Dicke model of 10 + 20 + 2 qubits with a diamagnetic term

Qubits with Pauli matrices X, Y, Z form groups of N = 10, 20 and 2, and Σₛ sums over group s. They couple to an untruncated mode through q = a + a† and yₛ = ΣₛXᵢ/√Nₛ. In units of a's quantum,
H = a†a + 0.25Σ₁Zᵢ + 0.5Σ₂Zᵢ + 2Σ₃Zᵢ + 0.25q² + 0.4qy₁ + 0.3qy₂ + 0.3qy₃.
Enclose the ground energy E over all spin sectors, and ⟨q²⟩.

Bounds and percentage ranges are rounded outwards (lower ends down, upper ends up), and product states' energies are rounded up. Gaps and percentage errors come from the printed numbers.

With |A|² = A†A, a†a = |a − a†|²/4 + q²/4 − 1/2, so the commuting coordinates x = (q, y₁, y₂, y₃) have the potential xᵀKx/4, with K = [2, 0.8, 0.6, 0.6; 0.8, 0, 0, 0; 0.6, 0, 0, 0; 0.6, 0, 0, 0]. The qubits' splittings are Δ = 0.5, 1, 4. If each group were an oscillator (Holstein–Primakoff), the squared frequencies would be the eigenvalues of diag(1, 0.5, 1, 4)(K + diag(0, 0.5, 1, 4)), so z⁴ − 19.25z³ + 52.63z² − 31.41z + 1.08 = 0 and z ≈ 0.0366, 0.789, 2.32, 16.1. The unrounded roots estimate E as (Σ√z − 6.5)/2 − 16.5 ≈ −16.44188. A product state with ⟨X⟩ = 0, 0, 0, and each mode in its best Gaussian state, gives E ≤ −16.2928. Ritz's method on 1911 permutation-symmetric states about it gives E ≤ −16.4310, a gain of C ≈ 0.138.

From below, subtract |A|²/4 for one operator A on each mode and each qubit, as if the ground state were a Gaussian in x.
For a: A = (a − a†) + 1.328q + 0.493y₁ + 0.274y₂ + 0.114y₃. Its commutator leaves (1.328 − 1)/2 = 0.164.
For a qubit of group 1: A = −icY + 0.739(X − y₁/√10) + (0.333q + 0.538y₁ − 0.069y₂ − 0.009y₃)/√10. Its own X has the weight 0.739 + (0.538 − 0.739)/10 = 0.7189, so c = 0.5/0.7189 ≈ 0.69551 makes the commutator supply 0.25Z. In the sum over the group, Σ(X − y/√N)² = N − y² and its cross terms cancel, so the group costs 10(c² + 0.739²)/4 ≤ 2.5747.
For a qubit of group 2: A = −icY + 1.005(X − y₂/√20) + (0.272q − 0.102y₁ + 0.963y₂ − 0.006y₃)/√20. Its own X has the weight 1.005 + (0.963 − 1.005)/20 = 1.0029, so c = 1/1.0029 ≈ 0.99711, and the cost is 20(c² + 1.005²)/4 ≤ 10.0213.
For a qubit of group 3: A = −icY + 2.007(X − y₃/√2) + (0.226q − 0.026y₁ − 0.013y₂ + 2.003y₃)/√2. Its own X has the weight 2.007 + (2.003 − 2.007)/2 = 2.005, so c = 4/2.005 ≈ 1.9950, and the cost is 2(c² + 2.007²)/4 ≤ 4.0041.
Let W's rows be the linear forms in x that end each A. What is left of K is
K + diag(0, 0.739², 1.005², 2.007²) − WᵀW = [0.000467, −0.000238, 0.000107, 0.000559; −0.000238, 0.002548, −0.000072, 0.000106; 0.000107, −0.000072, 0.00265, −0.00004; 0.000559, 0.000106, −0.00004, 0.002927].
That is positive semidefinite, with the nonzero pivots 4.7e-4, 0.0024, 0.0026, 0.0022, so E ≥ 0.164 − 2.5747 − 10.0213 − 4.0041 = −16.4361.

With more digits, and with parts of W left out:
restriction | lower bound | gap/C | time
no x in the mode's A (adiabatic) | −17.001 | 4.1 | 10 ms
W diagonal | −17.571 | 8.3 | 10 ms
no q in the qubits' A | −16.512 | 0.59 | 10 ms
no y in the mode's A | −16.693 | 1.9 | 10 ms
no restriction | −16.4332 | 0.016 | 10 ms
The oscillator estimate is too low by 6.2% to 7.9% of C.

Re-optimized squares give H + 0.05q² ≥ −16.3811 and H − 0.05q² ≥ −16.4953. Subtracting E ≤ −16.431 and dividing shows 0.998 ≤ ⟨q²⟩ ≤ 1.286 in the ground state, where a's vacuum has 1.

With one thing changed, and C taken afresh in each row:
change | product state's ⟨X⟩ | its energy | oscillator estimate | E | gap/C
mode–qubit couplings × 0.25 | 0, 0, 0 | −16.2928932 | −16.2990657 | [−16.2990620, −16.2990607] | 2.1e-4
× 0.5 | 0, 0, 0 | −16.292893 | −16.318887 | [−16.318799, −16.318784] | 5.8e-4
× 0.75 | 0, 0, 0 | −16.29289 | −16.35792 | [−16.35717, −16.35702] | 0.0023
× 1.5 | 0.92, 0.528, 0.441 | −17.625 | unstable | [−17.800, −17.713] | 0.99
× 2 | 0.983, 0.819, 0.748 | −22.791 | unstable | [−22.924, −22.840] | 1.7
each N × 4 | 0, 0, 0 | −65.7928 | −65.9419 | [−65.9392, −65.9380] | 0.0083
each N × 20 | 0, 0, 0 | −329.79289 | −329.94188 | [−329.94131, −329.94067] | 0.0043